Levels of a sum of two powers in two dimensions, bounded by its classical partition function

In the continuum in two dimensions, H = −∇² + V(r) (ħ = 1, mass ½), with V(r) = r² + 0.2r^(3/2). Bound the lowest level E for |m| = 0, 1, 2, 4, 5, 6 and 9, from integrals of the Boltzmann factor e^(−tV). Errors, in brackets, are relative to the kinetic energy.

Bounds are rounded outwards (lower ones down, upper ones up). Errors come from the printed numbers.

Dividing out r^|m| makes each of these levels a ground state in D = 2 + 2|m| dimensions. There the classical partition function is Z = cJ/t^(D/2), with J = ∫r^(D−1) e^(−tV) dr and c = 2^(1−D)/Γ(D/2). Golden–Thompson gives e^(−tE) ≤ Z for every t (Symanzik's bound). One can instead bound the kinetic energy by the density's entropy (log-Sobolev), and then use Gibbs' variational principle. That raises the bound to E ≥ (D ln(e/2) − ln Z)/t, which is exact for an oscillator. For comparison, Hardy's inequality gives E ≥ min[V + 0.25(D − 2)²/r²]. From above, ψ = e^(−tV/2) has the energy ⟨V⟩ + 0.25t²⟨V′²⟩, where V′ = 0.3√r + 2r. Integrals are enclosed in interval arithmetic, and errors are measured from the middle of a validated node count's interval.

For m = 0, D = 2, c = 1/2 and 2.179255 < E < 2.179256, with a kinetic energy near 1.07.
- Symanzik, at t = 1.3: J ≈ 0.3194 and ln Z ≈ −2.097, so E ≥ 1.61 (53%).
- Log-Sobolev, at t = 0.937: J ≈ 0.4493010, so tE is at least about 0.613706 + 1.428137, and E ≥ 2.17912 (0.013%).
- The trial state, at t = 0.94: ⟨V⟩ ≈ 1.107378 and ⟨V′²⟩ ≈ 4.8547380, so E ≤ 2.17979 (0.050%).

The log-Sobolev bound in the other sectors:
|m| | c | t | J | ln Z | lower
1 | 1/8 | 0.944 | 0.4142269 | −2.845525 | 4.31455 (0.0058%)
2 | 1/64 | 0.948 | 0.7718119 | −4.257695 | 6.43334 (0.0037%)
4 | 1/12288 | 0.954 | 8.1204632 | −7.0865332 | 10.644718 (0.0018%)
5 | 1/245760 | 0.955 | 38.454548 | −8.4863701 | 12.741993 (0.0014%)
6 | 1/5898240 | 0.957 | 217.25901 | −9.9014111 | 14.835267 (0.0011%)
9 | 1/190253629440 | 0.96 | 93629.506 | −14.1163031 | 21.097249 (0.00071%)

The other two lower bounds, the trial state's upper bound, and the true level with its uncertified kinetic energy:
|m| | Hardy | Symanzik | trial state | E between | ⟨T⟩
1 | 2.19 (100%) | 3.19 (53%) | 4.31511 (0.021%) | 4.314672 and 4.314673 | 2.12
2 | 4.32 (67%) | 4.75 (53%) | 6.43385 (0.012%) | 6.433457 and 6.433458 | 3.16
4 | 8.55 (40%) | 7.86 (53%) | 10.64512 (0.0059%) | 10.6448134 and 10.6448135 | 5.24
5 | 10.65 (33%) | 9.41 (53%) | 12.74237 (0.0046%) | 12.7420831 and 12.7420832 | 6.28
6 | 12.75 (29%) | 10.96 (53%) | 14.83562 (0.0037%) | 14.8353501 and 14.8353502 | 7.31
9 | 19.0 (20%) | 15.5 (54%) | 21.09755 (0.0022%) | 21.0973223 and 21.0973224 | 10.4

Hardy beats Symanzik for |m| = 4, 5, 6 and 9, but never beats log-Sobolev here.